Quantum bond vibrations in a C₁₄H₁₂⁻ skeleton with two six-membered rings

In a Su–Schrieffer–Heeger model without Coulomb terms, 15 π electrons in all, each of spin ½, move on 14 carbon atoms, bonded along 1–2–3–4–5–6–7–8–9–10–11–12–13–4, 3–14, 7–12. The one-electron matrix h has −t on each of the 15 bonds, and each t is the coordinate of its own untruncated oscillator, with the potential (t − 1)²/κ and the quantum ω. In units of an unstrained bond's hopping, κ = 0.6 and ω = 0.1. Enclose the ground energy E, counted from the free oscillators' zero-point energy.

Bounds are rounded outwards (lower ones down, upper ones up), and both terms of a bond's energy are rounded so as to lower it. The tables' gaps come from the printed numbers.

At t = 1, det(x + h) = (x − 1)(x + 1)(x⁶ − 6x⁴ + 9x² − 3)(x⁶ − 8x⁴ + 14x² − 3). The occupied Hückel levels are −2.365, −1.970, −1.469, −1.286, −1.000, −0.684, −0.498, 0.498, the last singly, which before rounding give −18.045. A Lewis structure that doubles 1–2, 3–14, 4–13, 5–6, 7–12, 8–9, at t = 1.6, gives E ≤ −6·2.6 = −15.6.

At any geometry the electrons' energy is at least −tr|X| + μ, with X = h − μ, and tr|X| ≤ tr(A + XA⁻¹X)/2 for every matrix A > 0. That is quadratic in the t's, so H lies above a set of softened harmonic oscillators. For μ = 0 and a diagonal A, each atom adds −A/2. A bond gains −ct², with c the mean of 1/A on its two atoms, and its ground energy is −c/(1 − κc) + (ω/2)(√(1 − κc) − 1).
A = 2.1, as in McClelland's bound, gives E ≥ −14·1.05 − 15(0.6667 + 0.0078) = −24.8175. Better, take A = 1.5 on the two atoms with one bond, 2 on the eight atoms with two bonds and 2.4 on the four atoms with three bonds:
one bond of type 1–2: c = 7/12, 1 − κc = 13/20, energy −0.8975 − 0.0097
one bond of type 1–3: c = 13/24, 1 − κc = 27/40, energy −0.8025 − 0.009
four bonds of type 2–2: c = 1/2, 1 − κc = 7/10, energy −0.7143 − 0.0082
seven bonds of type 2–3: c = 11/24, 1 − κc = 29/40, energy −0.6322 − 0.0075
two bonds of type 3–3: c = 5/12, 1 − κc = 3/4, energy −0.5556 − 0.0067
So E ≥ −(2·1.5 + 8·2 + 4·2.4)/2 − 1·0.9072 − 1·0.8115 − 4·0.7225 − 7·0.6397 − 2·0.5623 = −24.5112.

From above, relaxing the bonds to t = 1 + κp, with p the bond order, moves the levels to −3.17, −2.64, −2.05, −1.76, −1.39, −1.03, −0.74, 0.74, at an elastic cost of 3.398. From the unrounded levels, that determinant gives E ≤ −21.421, and mixing in states with one phonon and one electron–hole pair gives E ≤ −21.470 (30 ms). The tables give upper minus lower bound relative to the upper bound's gain over Hückel, here 3.425. The choice A = |X|, with μ at the Fermi level, makes the inequality exact at one geometry, but here μ lies on the half-filled level, so |X| is singular. The first two rows are worked above, and the last bound is a separate certificate with a full matrix A.
A | E ≥ | gap
a number | −24.8175 | 98%
by number of bonds | −24.5112 | 89%
optimized (30 ms) | −21.813 | 10%

The optimized A leaves frequencies of 0.33, 0.50, 0.53, 0.54, 0.56, 0.59, 0.61, 0.66, 0.72, 0.75, 0.79, 0.79, 0.81, 0.83, 0.84 times ω. Against the determinant it loses 0.392, 34% of that in the potential's minimum and 66% in zero-point energy, while the phonon admixture gains 0.049. Uncertified:
bonds | relaxed t | mean t in the lower bound
1–2 | 1.54 | 1.53
2–3 | 1.23 | 1.23
3–4 | 1.26 | 1.24
3–14 | 1.44 | 1.45
4–5 | 1.33 | 1.33
4–13 | 1.34 | 1.35
5–6 | 1.45 | 1.44
6–7 | 1.29 | 1.30
7–8 | 1.36 | 1.34
7–12 | 1.31 | 1.30
8–9 | 1.39 | 1.40
9–10 | 1.37 | 1.37
10–11 | 1.42 | 1.41
11–12 | 1.31 | 1.32
12–13 | 1.36 | 1.35

one change | range of relaxed t | E ≥, optimized A | E ≤ | gap
ω = 0.03 | as above | −21.617 | −21.437 | 5.3%
ω = 0.3 | as above | −22.259 | −21.549 | 20%
ω = 0.5 | as above | −22.637 | −21.614 | 29%
ω = 1 | as above | −23.466 | −21.741 | 47%
κ = 0.1 | 1.04 to 1.08 | −18.712 | −18.615 | 17%
κ = 0.2 | 1.09 to 1.17 | −19.340 | −19.185 | 14%
κ = 0.3 | 1.13 to 1.26 | −19.962 | −19.756 | 12%
κ = 1.2 | 1.38 to 2.13 | −25.518 | −24.917 | 8.7%
κ = 1.5 | 1.44 to 2.43 | −27.390 | −26.650 | 8.6%